Delsarte–Yudin and Cohn–Woo three-point bounds for 51 particles on the sphere S⁶ with the Riesz repulsion 1/√r

N = 51 classical particles lie on the unit sphere in ℝ⁷, and r is the chord between two. The energy E sums 1/√r over all 1275 pairs, and E₀ is its minimum.

Bounds are rounded outwards (lower ones down, upper ones up). The percentages that pairs and triples leave or close come from the printed bounds, and shares of the slack are rounded so that they add up.

With t = x·y = 1 − r²/2, a pair has f(t) = 1/(2 − 2t)^(1/4). The zonal polynomials of S⁶ are P₁ = t, P₂ = (7t² − 1)/6, P₃ = (3t³ − t)/2, P₄ = (33t⁴ − 18t² + 1)/16, P₅ = (143t⁵ − 110t³ + 15t)/48, … By the addition theorem, each structure factor S_k = 1 + (2/51) Σ_pairs P_k(t) is a sum of squares. For h = Σ c_k P_k,
E = 1300.5 c₀ − 25.5 h(1) + Σ_pairs (f − h) + 25.5 Σ_(k≥1) c_k S_k,
so E₀ ≥ 1300.5 c₀ − 25.5 h(1) if h ≤ f and c₁, c₂, … ≥ 0.

Where should h touch f? The uniform moments are ⟨t^j⟩ = 0, 1/7, 0, 1/21, 0, … If S₁ to S_m vanished, a particle's 50 partners would have Σ t^j = 51⟨t^j⟩ − 1 = −1, 44/7, −1, 10/7, −1, … up to j = m. Rule m, the Gauss or Radau quadrature for these sums, puts w partners at each root t of a polynomial. As f's derivatives are nonnegative, its Hermite interpolant there is an h ≤ f. Each has c_k ≥ 0, and proves E₀ ≥ 25.5 Σ w f. The last column is the rule's own 1 + Σ w P_(m+1)(t), which no real configuration can make negative. All entries are calculated from the unrounded t and w.
m | polynomial | t (w) | f(t) | lower bound | S_(m+1)
1 | 50t + 1 | −0.020 (50) | 0.8367 | 1066.8 | −7.3
2 | (t + 1)(343t − 37) | −1 (5.77), 0.108 (44.23) | 0.7071, 0.8652 | 1079.90 | −7.1
3 | 301t² + 42t − 37 | −0.427 (21.52), 0.288 (28.48) | 0.7693, 0.9153 | 1086.934 | −1.1
4 | (t + 1)(333t² + 10t − 37) | −1 (0.82), −0.349 (23.76), 0.319 (25.42) | 0.7071, 0.7803, 0.9256 | 1087.526 | 0.43
At m = 5, 48t³ + 63t² − 2t − 7 has a root outside (−1, 1). Rule 4 has S₆ = 3.5, S₇ = −0.012, S₈ = 0.86, S₉ = 0.29, S₁₀ = 2.1. Imposing S_k ≥ 0 up to k = 18 gives 1087.526.

For an explicit h of degree 4, round the nodes to −1, −0.3, −0.3, 0.3, 0.3 (doubled where h is tangent). Calculated unrounded and shown to 6 decimals, f's divided differences are
order 0: 0.707107, 0.787511, 0.787511, 0.919323, 0.919323
order 1: 0.114863, 0.151444, 0.219686, 0.32833
order 2: 0.052259, 0.113736, 0.181072
order 3: 0.04729, 0.112227
order 4: 0.049952
h = 0.707107 + 0.114863(t + 1) + 0.052259(t + 1)(t + 0.3) + 0.04729(t + 1)(t + 0.3)² + 0.049952(t + 1)(t + 0.3)²(t − 0.3)
= 0.840555 + 0.209586t + 0.138413t² + 0.112227t³ + 0.049952t⁴
= 0.862707 + 0.246995 P₁ + 0.141994 P₂ + 0.074818 P₃ + 0.024219 P₄.
Here f − h = (t + 1)(t + 0.3)²(t − 0.3)² f⁽⁵⁾(ξ)/120 ≥ 0, h(1) = 1.35073 and E₀ ≥ 1087.50.

Could real particles follow rule 4? Call its shells A, B, C. The polynomials ℓ_a = Σ ℓ_ak P_k that are 1 on shell a and 0 on the others are 0.037 + 0.035 P₁ + 0.998 P₂, 0.4045 − 1.5676 P₁ − 1.972 P₂, 0.5586 + 1.5326 P₁ + 0.974 P₂. Sums of their products would be uniform averages, so a pair in shell c, at t, would carry 51 Σ ℓ_ak ℓ_bk P_k(t)/n_k − ℓ_a(1)δ_bc − ℓ_b(1)δ_ac triangles with the other sides a and b, where n_k = 1, 7, 27 counts harmonics. The table uses the unrounded t and ℓ, and takes each triangle on one of its sides.
ab on c | Gram determinant | count
AA on A | −4 | −0.198
AB on A | −1.819 | 0.579
AC on A | −0.464 | −0.566
BB on A | −0.486 | −2.214
BC on A | −0.001 | 25.398
CC on A | −0.406 | 0.591
BB on B | 0.55 | 8.188
BC on B | 0.733 | 14.65
CC on B | 0.605 | 9.901
CC on C | 0.76 | 15.149
The count is negative for AA on A, AC on A and BB on A. The count is positive, although a negative determinant forbids the triangle, for AB on A, BC on A and CC on A.

For three distinct particles x, y, z let u = x·y, v = x·z, p = y·z − uv and q = (1 − u²)(1 − v²). The zonal polynomials of the azimuths about x become Q₀ = 1, Q₁ = p, Q₂ = (6p² − q)/5, Q₃ = (8p³ − 3pq)/5, Q₄ = (80p⁴ − 48p²q + 3q²)/35, Q₅ = (24p⁵ − 20p³q + 3pq²)/7, … Averaged over triples, M_k[i, j] = 49⟨u^i v^j Q_k⟩ + ⟨u^(i+j) (1 − u²)^k⟩ is positive semidefinite, by the same addition theorem, and the Gram determinant requires q ≥ p². A semidefinite program adds this up to total degree D, and interval arithmetic verifies its bound.
D | moments | nearest shells t (w) with w > 0.06, uncertified | lower bound | seconds
8 | 40 | −1 (0.5), −0.93 (0.4), −0.35 (23.7), 0.32 (25.3) | 1087.548 | 0.2
10 | 66 | −1 (0.6), −0.87 (0.4), −0.35 (21.6), −0.22 (2.3), 0.32 (25.1) | 1087.573 | 1.6
12 | 101 | …, −0.72 (0.3), −0.53 (1.6), −0.33 (22.2), 0.17 (1), 0.33 (24.2) | 1087.586 | 3.1
14 | 146 | …, −0.61 (1.2), −0.34 (22.3), −0.14 (0.6), 0.17 (1.4), 0.33 (23.7) | 1087.595 | 5.1
16 | 203 | …, −0.62 (1.1), −0.41 (1.4), −0.33 (21.6), 0.23 (2.8), 0.33 (22.4) | 1087.597 | 9.1

The best of 1000 numerical descents has, numerically, 8 kinds of site, with t from −0.994 to 0.430. Its verified energy gives 1087.597 ≤ E₀ ≤ 1087.710. Random positions average 1104.30, so the correlation energy (the amount that the upper bound saves) is 16.59. Pairs alone leave 1.1% of the correlation energy. Triples close 12.0% of that at D = 8, 25.5% at D = 10, 32.6% at D = 12, 37.5% at D = 14 and 38.6% at D = 16, leaving 0.68%.

At D = 10 the gain over pairs (uncertified) falls to 88% without M₀, 16% without M₁, 40% without M₂ and 28% without M₃. It stays above 95% without any one of q ≥ p², M₄ and M₅. At D = 16, S₁ to S₈ are 0, 0.00038, 0, 0.050, 0.49, 3.2, 0.22, 0.82 in the relaxed optimum (where 0 means under 10⁻⁴) and 5.4×10⁻⁷, 0.0017, 0.022, 0.13, 0.37, 3.3, 0.20, 0.84 in the trial. On the trial, the certificate's slack comes from M₃ (29%), M₂ (23%), penalized triangles (18%), M₀ (15%), M₁ (9%), M₄ (6%) and smaller terms (under 1%). No pair's slack can exceed the gap, so interval bounds on it show that a ground state has every r ≥ 0.29.